Bounds from concavity in the Hubbard model on the dimerized zigzag ladder at n = 1

Spin-½ electrons move on an infinite one-dimensional lattice with sites A and B in each cell. Each cell's bonds, with the far end's cell offset in brackets, are of three types:
  α (strong): A–B, with t = 1
  β (weak): B–A(1), with t = 0.3
  γ (second neighbours): A–A(1), B–B(1), with t = −0.3
Each site has four bonds.

  H = −Σ_bonds t T_ij + Σ_sites U d_i,

with T_ij = Σ_σ (c†_iσ c_jσ + h.c.), n_i = n_i↑ + n_i↓ and d_i = n_i↑ n_i↓. Here U = 4. There is n = 1 electron per site, and e is the ground-state energy per site. What do energy bounds at other values of U prove about w = ⟨∂H/∂U⟩ per site, in any ground state at U = 4?

Bounds on e and w are rounded outwards (lower ones down, upper ones up). Gaps come from the printed numbers.

Here w = ⟨d_i⟩, averaged over equivalent terms. The ground state at U = 4 is a trial state at any other U, so e(U) ≤ e(4) + (U − 4)w. A lower bound at a larger U therefore limits w from below, and one at a smaller U from above.

Lower bounds come from Anderson's argument. In a symmetry-averaged state equivalent terms have equal means, so one cell of H − μ Σ n_i has the same mean as any cluster operator h with the same total coefficient for each type of term. That mean is at least the lowest level of h over all particle numbers. All sites are equivalent. The coefficients are optimized on the sites A0 B0 A1 B1, and then on A0 B0 A1 B1 A2 B2 A3 B3, there with T_ij and S_i·S_j allowed on further pairs (S_i the spin at i), in 23 s a point. Sites are named by position, so B1 is site B of cell 1. Upper bounds are from matrix-product states of bond dimension up to 56. The gap between the two is given relative to the energy that the upper bound gains over uncorrelated sites, filled at random so as to minimize just the on-site terms. These have energy 0.

At U = 4, with sites numbered from 1 as listed, the coefficients on four sites, at μ = 1.27, round to
  h = −(T_12 + T_34)/2 − 0.3 T_23 + 0.6(T_13 + T_24)/2 + 1.36(d_1 + d_4)/2 + 6.64(d_2 + d_3)/2 + 0.07(n_1 + n_4)/2 − 2.61(n_2 + n_3)/2.
With 0, 1, 2, … electrons the lowest levels are about 0.00, −1.63, −3.07, −3.417, −3.440, −2.73, −1.88, 0.27, 2.92. The proved minimum gives e ≥ [−3.4396 + 1.27 × 2]/2 = −0.4498.

At U = 8, the coefficients on four sites, at μ = 3.4, round to
  h = −(T_12 + T_34)/2 − 0.3 T_23 + 0.6(T_13 + T_24)/2 + 1.32(d_1 + d_4)/2 + 14.68(d_2 + d_3)/2 + 0.06(n_1 + n_4)/2 − 6.86(n_2 + n_3)/2.
The levels are about 0.00, −3.74, −7.07, −7.310, −7.324, −6.61, −5.73, −1.98, 2.40. The proved minimum gives e ≥ [−7.3238 + 3.4 × 2]/2 = −0.2619.

The table's other lower bounds, including all those on 8 sites, come from separate certificates that are not shown. Unless stated otherwise, what follows uses the better lower bound in each row.
U | lower bound, 4 sites | lower bound, 8 sites | upper bound | gap
0 | −1.0441 | −1.0233 | – | –
1 | −0.8244 | −0.8039 | – | –
2 | −0.6595 | −0.6405 | −0.6397 | 0.13%
3 | −0.5385 | −0.5213 | – | –
4 | −0.4498 | −0.4341 | −0.4335 | 0.14%
6 | −0.3331 | −0.3195 | – | –
8 | −0.2619 | −0.2502 | −0.2499 | 0.12%
12 | −0.1816 | −0.1727 | – | –
16 | −0.1383 | −0.1313 | – | –

The chords from U = 4 are:
  to 0: w ≤ (−0.4335 + 1.0233)/4 ≤ 0.148
  to 1: w ≤ (−0.4335 + 0.8039)/3 ≤ 0.124
  to 2: w ≤ (−0.4335 + 0.6405)/2 ≤ 0.104
  to 3: w ≤ (−0.4335 + 0.5213) ≤ 0.088
  to 6: w ≥ (−0.3195 + 0.4335)/2 ≥ 0.057
  to 8: w ≥ (−0.2502 + 0.4335)/4 ≥ 0.045
  to 12: w ≥ (−0.1727 + 0.4335)/8 ≥ 0.032
  to 16: w ≥ (−0.1313 + 0.4335)/12 ≥ 0.025
So 0.057 ≤ w ≤ 0.088, from U = 6 and 3. The trial state has 0.075 (uncertified). With four sites the range is 0.050 to 0.105.

At U = 2 the best chords go to 3 and 1: w ≥ (−0.5213 + 0.6397) ≥ 0.118 and w ≤ (−0.6397 + 0.8039) ≤ 0.165, against 0.139 in the trial state.
At U = 8 the best chords go to 12 and 6: w ≥ (−0.1727 + 0.2499)/4 ≥ 0.019 and w ≤ (−0.2499 + 0.3195)/2 ≤ 0.035, against 0.028 in the trial state.
Thus w falls by at least 0.083 from U = 2 to 8. Concavity also fills in the table: e(5) is at least the average of −0.4341 and −0.3195, so at least −0.3768, and at most −0.4335 + 1 × (0.088) ≤ −0.3455.